The best order of 9 unequal screened charges in a quartic well

9 classical particles move on the x axis: 4 of kind A (charge q = 1, trap energy 0.25x⁴), 4 of kind B (charge q = 2, trap energy 0.5x⁴) and 1 of kind C (charge q = 6, trap energy 1.5x⁴). A pair at distance r adds qq′ exp(−r)/r. Find the order in the ground state, and enclose its energy E₀.

Bounds, including the cost of other orders, are rounded outwards (lower ones down, upper ones up), and the closest rival's energy down and its slack up. Percentages come from the printed bounds.

In a fixed order each pair energy is convex in x′ − x, so it lies above its tangent at trial positions, a constant force qq′ e⁻ʳ(1 + r)/r². The particles then decouple. With G the net force on one from the others, minimizing qx⁴/4 − Gx gives E ≥ E_trial − Σ [qx⁴/4 − Gx + ¾(G⁴/q)^(1/3)] for that whole order. Take AACABBBBA at −2.147, −1.75, −1.056, −0.375, 0.071, 0.605, 1.13, 1.66, 2.147. For each later particle, a row gives the distance, the pair energy and the force on that particle.
A₁ | 0.397, 1.6935, 5.959 | 1.091, 1.8472, 3.54 | 1.772, 0.0959, 0.15 | 2.218, 0.0981, 0.142 | 2.752, 0.0464, 0.063 | 3.277, 0.023, 0.03 | 3.807, 0.0117, 0.015 | 4.294, 0.0032, 0.004
A₂ | 0.694, 4.3191, 10.543 | 1.375, 0.1839, 0.318 | 1.821, 0.1778, 0.275 | 2.355, 0.0806, 0.115 | 2.88, 0.039, 0.053 | 3.41, 0.0194, 0.025 | 3.897, 0.0052, 0.007
C₃ | 0.681, 4.4591, 11.007 | 1.127, 3.4499, 6.511 | 1.661, 1.3723, 2.198 | 2.186, 0.6168, 0.899 | 2.716, 0.2922, 0.4 | 3.203, 0.0761, 0.1
A₄ | 0.446, 2.8708, 9.308 | 0.98, 0.7659, 1.548 | 1.505, 0.295, 0.491 | 2.035, 0.1284, 0.192 | 2.522, 0.0318, 0.044
B₅ | 0.534, 4.3914, 12.615 | 1.059, 1.3099, 2.547 | 1.589, 0.5139, 0.837 | 2.076, 0.1208, 0.179
B₆ | 0.525, 4.5071, 13.092 | 1.055, 1.3202, 2.571 | 1.542, 0.2775, 0.457
B₇ | 0.53, 4.4423, 12.824 | 1.017, 0.7113, 1.411
B₈ | 0.487, 2.5235, 7.705
particle | G | qx³ | slack
A₁ | −9.903 | −9.897 | 1.4×10⁻⁶
A₂ | −5.377 | −5.359 | 1.7×10⁻⁵
C₃ | −7.032 | −7.066 | 2.8×10⁻⁵
A₄ | −0.108 | −0.053 | 0.0030
B₅ | 0.058 | 0.001 | 0.0093
B₆ | 0.419 | 0.443 | 0.00013
B₇ | 2.877 | 2.886 | 5.1×10⁻⁶
B₈ | 9.159 | 9.149 | 3.3×10⁻⁶
A₉ | 9.907 | 9.897 | 3.7×10⁻⁶
The rows' pair energies sum to 3.819 + 4.825 + 10.2664 + 4.0919 + 6.336 + 6.1048 + 5.1536 + 2.5235, and the trap adds 19.5181. The minimum for AACABBBBA is therefore in [62.625, 62.639].

trial for AACABBBBA | lower | upper | gap/E₀
equal spacing 0.5 from −2, matched to the equilibrium | 20 | 66 | 73%
equilibrium rounded to 0.1 | 47 | 64 | 27%
equilibrium rounded to 0.01 | 62.30 | 62.65 | 0.56%
equilibrium rounded to 0.001 | 62.625 | 62.639 | 0.022%

The closest rival, AABBBBCAA, taken at −2.171, −1.793, −1.36, −0.837, −0.306, 0.242, 1.053, 1.749, 2.146, has the unbalanced forces 0.0183, −0.069, 0.1062, −0.0816, 0.0279, 0.0216, −0.0216, −0.026, 0.015, so it can't go below its energy less its slack, 62.7121 − 0.0030 = 62.7091. Certifying all 318 orders (up to reflection) at their equilibria, in interval arithmetic, took 0.6 s. The table has the lowest 14 and the highest two.
rank | order | spacings | E, at least
1 | AACABBBBA | 0.40, 0.69, 0.68, 0.45, 0.53, 0.53, 0.53, 0.49 | 62.63839
2 | AABBBBCAA | 0.38, 0.43, 0.52, 0.53, 0.55, 0.81, 0.70, 0.40 | 62.7121
3 | AACBABBBA | 0.40, 0.69, 0.80, 0.44, 0.43, 0.52, 0.53, 0.49 | 62.773
4 | AACBBABBA | 0.40, 0.69, 0.81, 0.54, 0.42, 0.42, 0.53, 0.49 | 62.830
5 | AACBBBABA | 0.40, 0.70, 0.81, 0.55, 0.53, 0.42, 0.42, 0.48 | 62.842
6 | AABBBACBA | 0.38, 0.43, 0.52, 0.53, 0.45, 0.69, 0.81, 0.50 | 62.850
7 | AAACBBBBA | 0.38, 0.35, 0.67, 0.82, 0.55, 0.53, 0.53, 0.49 | 62.877
8 | ABBBAACBA | 0.49, 0.53, 0.52, 0.43, 0.34, 0.67, 0.80, 0.50 | 62.941
9 | ABBABACBA | 0.49, 0.53, 0.42, 0.42, 0.44, 0.68, 0.80, 0.50 | 62.967
10 | ABABBACBA | 0.48, 0.42, 0.42, 0.53, 0.45, 0.69, 0.81, 0.50 | 62.979
11 | ABACABBBA | 0.49, 0.44, 0.67, 0.69, 0.45, 0.53, 0.53, 0.49 | 62.997
12 | AABBBBACA | 0.38, 0.43, 0.52, 0.52, 0.53, 0.44, 0.67, 0.77 | 63.004
13 | AABBABCBA | 0.38, 0.43, 0.52, 0.43, 0.44, 0.81, 0.81, 0.50 | 63.005
14 | AABCABBBA | 0.38, 0.44, 0.79, 0.69, 0.45, 0.53, 0.53, 0.49 | 63.006
317 | BAAAABBBC | 0.43, 0.31, 0.30, 0.31, 0.40, 0.52, 0.53, 0.79 | 65.48
318 | BBAAAABBC | 0.54, 0.40, 0.31, 0.30, 0.31, 0.41, 0.52, 0.78 | 65.51
The first equilibrium's energy is at most 62.63840. So 62.63839 ≤ E₀ ≤ 62.63840, and the ground state is AACABBBBA. Any inequivalent order costs at least 0.073 more, about 0.12% of E₀.